Weighted clusters for the mixed-spin (1/2, 1) Heisenberg model on a 1/8-depleted diamond lattice, J = (1, −0.4)

Spins 1/2 (A and C sites) and 1 (B sites) sit on an infinite diamond lattice with 1/8 of its sites removed. Its 3D cell has seven sites (A1, A2, B, C1 to C4), and C4(0,−1,0) is C4 shifted by (0,−1,0) cells. Each cell's twelve bonds form two symmetry classes:
class 1, J₁ = 1: A1–C1, A1–C2, A1–C3, A1–C4(0,−1,0), A2–C1(1,0,0), A2–C2(1,1,0), A2–C3, A2–C4 (making sheets)
class 2, J₂ = −0.4: B–C1, B–C2(1,0,1), B–C3(0,0,1), B–C4 (making four-arm stars)
H = Σ J Sᵢ·Sⱼ counts each bond once, with ħ = 1. Bound the ground-state energy per site, e.

Bounds are rounded outwards (lower ones down, upper ones up). Unless stated otherwise, gaps and percentages come from the printed numbers.

Let c₁, c₂ be the means of ⟨S·S⟩ over each class. Then e = (8/7)c₁ − (8/35)c₂. Adding angular momenta shows −c₂ ≥ −1/2 on a bond and 4c₁ ≥ −3/2 on a four-arm star (A1, C1, C2, C3, C4(0,−1,0)). Multiplying by 8/35 and 2/7 and summing gives e ≥ −0.5429.

Any state bounds e from above. These repeat a unit along the given cell vectors, perhaps with commuting or disjoint gates on top, so that interval arithmetic can evaluate them on the infinite lattice.
optimized unit | repeated by | e ≤
seven unentangled spins | (1,0,0) (0,1,0) (0,0,1) | −0.4 + 10⁻⁶
seven spins with 12 commuting gates exp(−iθSᶻSᶻ), one a bond, in local axes | (1,0,0) (0,1,0) (0,0,1) | −0.4972
two 14-site clusters | (1,1,0) (1,−1,2) (1,−1,0) | −0.4809
one 14-site cluster joined by three 4-site gates | (1,0,1) (1,−1,0) (0,1,−1) | −0.5045

For Anderson's cluster bound, spread one cell's total couplings, 8 for c₁ and −1.6 for c₂, over the matching terms in a cluster, to make an operator W. Averaged over its symmetry copies, ⟨W⟩ = 7e in the ground state, so e ≥ λ/7 for its lowest eigenvalue λ. The weights can be tuned, and other terms added with weights that cancel over equivalent places, since neither changes that average. These are six of 48 clusters tried with tuned weights, each the best trade-off of bound and simplicity in its size range, except V, picked as a weaker contrast:
I, a class-1 bond with three of its five neighbours: A1, C1, B, C2, C3
II, a class-1 bond with its five neighbours: A1, C1, A2(−1,0,0), B, C2, C3, C4(0,−1,0)
III, C1 with its three neighbours and six further sites: C1, B, A1, A2(−1,0,0), C2, C3(−1,0,0), C3, C2(0,1,0), C4(−1,0,0), C4(0,−1,0)
IV, C1 with its three neighbours and nine further sites: C1, B, C4, A1, A2(−1,0,0), C2, C3(−1,0,0), C3, C2(0,1,0), C4(−1,0,0), C4(0,−1,0), A2, A1(0,1,0)
V, B with its four neighbours and eight further sites: B, C1, C4, C3(0,0,1), C2(1,0,1), A1, A2, A1(0,1,0), A1(0,0,1), A2(−1,0,0), A2(0,0,1), A1(1,0,1), A2(0,−1,1)
VI, C1 with its three neighbours and ten further sites: C1, B, C4, A1, A2(−1,0,0), C2, C3(−1,0,0), B(−1,0,−1), C3, C2(0,1,0), C4(−1,0,0), C4(0,−1,0), A2, A1(0,1,0)

The table has certified lower bounds on e, with the number of free weights in brackets. The gap is from a row's best bound to the best trial state's energy, relative to that energy's magnitude, 0.5045.
cluster | sites | bonds by class | equal weights | tuned weights | added pair terms | added four-site terms | gap | seconds
I | 5 | 3+1 | −0.5778 | −0.5750 (2) | −0.5750 (3) | none free | 14% | <0.1
II | 7 | 5+1 | −0.5564 | −0.5323 (4) | −0.5248 (9) | −0.5247 (20) | 4.0% | 0.1
III | 10 | 8+1 | −0.5300 | −0.5203 (3) | −0.5151 (7) | −0.5150 (17) | 2.1% | 0.2
IV | 13 | 12+2 | −0.5470 | −0.5194 (6) | −0.5127 (22) | not run | 1.6% | 2
V | 13 | 8+4 | −0.6411 | none free | −0.6090 (1) | none free | 21% | 0.8
VI | 14 | 12+4 | −0.5471 | −0.5194 (7) | −0.5107 (27) | not run | 1.2% | 16
On VI, tuned weights close 65% of the gap from −0.5471 and added pair terms 20%. The 10 sites of III beat the 13 of V by 0.094.

Number the sites of III from 1 to 10. Each row's terms share its weight evenly.
for | terms | equal weight | mean in a ground state of that W | tuned weight
c₁ | 1–3, 1–4 | 2 | −0.278 | 3.2
c₁ | 3–5, 4–6 | 2 | −0.397 | 1.6
c₁ | 3–7, 4–8 | 2 | −0.397 | 1.6
c₁ | 3–10, 4–9 | 2 | −0.397 | 1.6
c₂ | 1–2 | −1.6 | 0.481 | −1.6
Equal weights let c₁ be −0.397 on 3–10 but −0.278 on the equivalent 1–3. Tuning gives these two terms the weights 0.80 and 1.6, and both means become −0.364 in a mixture of the tuned W's lowest states. For total Sᶻ = 3/2, 5/2, 7/2, 9/2, 11/2, W's lowest levels are −3.6416, −3.6416, −3.6416, −1.5425, 1.2000, and no other sector goes below the least of them. With these rounded weights, interval Cholesky factorization proves W ≥ −3.6417, so e ≥ −0.5203.

That optimum still tells apart operators that the lattice makes equivalent. Added terms equalize the sets (a) and (b) in turn.
set | added terms | mean just before its turn | weight
(a) | S·S on 1–5, 1–6 | 0.233 | −0.808
(a) | S·S on 1–7, 1–8 | 0.233 | −0.806
(a) | S·S on 5–10, 6–9 | 0.250 | 0.807
(a) | S·S on 7–10, 8–9 | 0.250 | 0.807
(b) | S·S on 1–9, 1–10 | 0.226 | −0.807
(b) | S·S on 5–7, 6–8 | 0.250 | 0.807
The five earlier weights are now 3.29, 1.57, 1.57, 1.57, −1.6. With this rounding, W ≥ −3.6052, so e ≥ −0.5151, a gain of 0.0052. With unrounded weights, the two steps bring 54% and 46% of the gain.

The best lower bound is the table's entry for VI with added pair terms, whose certificate isn't printed. So −0.5107 ≤ e ≤ −0.5045, which is 0.1045 to 0.1107 below the unentangled state's −0.4. Quantum Monte Carlo on 1008 sites at temperature 1/20 gives an uncertified −0.5060 ± 0.0001, 76% of the way from the lower bound to the upper.
uncertified mean | optimum of cluster VI | best trial state | difference × coefficient in e
c₁ | −0.3568 | −0.3528 | 0.0046
c₂ | 0.4504 | 0.4434 | 0.0016
The last column adds up to 0.0062, which is cluster VI's gap.

Retuning cluster IV, without added terms, at other values of J₂ gives these bounds, beside its uncertified means:
J₂ | e ≥ | c₁ | c₂
−1 | −0.6808 | −0.36 | 0.48
−0.8 | −0.6262 | −0.36 | 0.48
−0.6 | −0.5722 | −0.36 | 0.47
−0.2 | −0.4686 | −0.37 | 0.43
0 | −0.4216 | −0.37 | 0.002
0.4 | −0.5766 | −0.36 | −0.73
Used as a trial state at another J₂, the original ground state has energy e + ((4/7)c₂)(J₂ + 0.4), which can't be below that row's bound. Since e ≤ −0.5045, J₂ = 0 gives c₂ ≥ (−0.4216 + 0.5045)/(8/35) ≥ 0.362.